An electron in a tetragonal nanocrystal with 28 facets

In nm, the crystal is cut out by x ≤ 5, x + y + z ≤ 7, x + 2z ≤ 7 and x + y + 2z ≤ 9, with their images under all sign changes and the exchange of x and y. Bound the lowest eigenvalue λ of the continuum −∇² with hard walls, and the confinement energy 38.1λ/m meV for an effective mass of m = 0.13 electron masses.

Bounds are rounded outwards (lower ones down, upper ones up). Gaps, percentages and energies in meV come from the printed bounds.

facet | copies | corners | area | distance from (0, 0, 0) | copies×area/distance
x = 5 | 4 | (5, −1, −1), (5, 1, −1), (5, 2, 0), (5, 1, 1), (5, −1, 1), (5, −2, 0) | 6 | 5 | 24/5
x + y + z = 7 | 8 | (5, 2, 0), (2, 5, 0), (1, 5, 1), (2, 3, 2), (3, 2, 2), (5, 1, 1) | 6√3 | 7√3/3 | 144/7
x + 2z = 7 | 8 | (2, −2, 5/2), (3, −2, 2), (5, −1, 1), (5, 1, 1), (3, 2, 2), (2, 2, 5/2), (0, 0, 7/2) | 7√5 | 7√5/5 | 40
x + y + 2z = 9 | 8 | (2, 2, 5/2), (3, 2, 2), (2, 3, 2) | √6/4 | 3√6/2 | 4/3

The volume is 40 + 112 + 392/3 + 6 = 866/3, and a ball of that volume has a lower level (Faber–Krahn), so λ ≥ 0.5871. A trial state that is constant on scaled copies of the surface gives λ ≤ π²Σ(area/distance)/(3×volume) ≈ π²×66.705/(3×288.67), at most 0.7603.

The section at height z or −z has the area S = 82 − 12z − 2z² for 0 ≤ z ≤ 1, 98 − 28z − 2z² for 1 ≤ z ≤ 2, 146 − 72z + 8z² for 2 ≤ z ≤ 5/2 and 196 − 112z + 16z² for 5/2 ≤ z ≤ 7/2. By Faber–Krahn in the plane it costs at least V = (2.4048255…)²π/S, so the lowest level of −f″ + Vf is a lower bound. With each slab's least V, integrate −f″ + Vf = 0.532f downwards from f(7/2) = 0:

down to z | largest S | V ≥ | −f′/f
3.4 | 0.1600 | 113 | 13.5
3.2 | 1.440 | 12.6 | 4.67
3 | 4.000 | 4.54 | 2.88
2.8 | 7.840 | 2.31 | 2.06
2.6 | 12.96 | 1.40 | 1.59
2.4 | 19.28 | 0.942 | 1.27
2.2 | 26.32 | 0.690 | 1.04
2 | 34.00 | 0.534 | 0.860
1.8 | 41.12 | 0.441 | 0.718
1.6 | 48.08 | 0.377 | 0.600
1.4 | 54.88 | 0.331 | 0.500
1.2 | 61.52 | 0.295 | 0.411
1 | 68.00 | 0.267 | 0.331
0.8 | 71.12 | 0.255 | 0.258
0.6 | 74.08 | 0.245 | 0.190
0.4 | 76.88 | 0.236 | 0.126
0.2 | 79.52 | 0.228 | 0.064
0 | 82.00 | 0.221 | 0.0010

With no node and f still growing at the middle, λ ≥ 0.532. Among states even under x → −x, y → −y and z → −z, Liu's Crouzeix–Raviart bound (11334 faces) puts the first two levels above 0.644 and 1.55. Given the second, Lehmann–Goerisch turns each Ritz upper bound into a lower one, here with polynomials on 113 tetrahedra:

degree | functions | lower | upper | gap/upper | time
2 | 148 | 0.673 | 0.687 | 2.0% | 30 ms
3 | 500 | 0.67897 | 0.67963 | 0.097% | 60 ms
4 | 1188 | 0.67921 | 0.67937 | 0.024% | 0.1 s
6 | 4024 | 0.679282 | 0.679308 | 0.0038% | 0.6 s

With 0.679282 ≤ λ ≤ 0.679308, the energy is 199.081 to 199.090 meV, of which Faber–Krahn proves 86% and the slices 78%. The lowest level that is odd under x → −x lies in [1.19405, 1.19449], by the same method, so it is 150.85 to 151.00 meV higher. The lowest level that is odd under z → −z lies in [1.74460, 1.74522], by the same method, so it is 312.21 to 312.41 meV higher.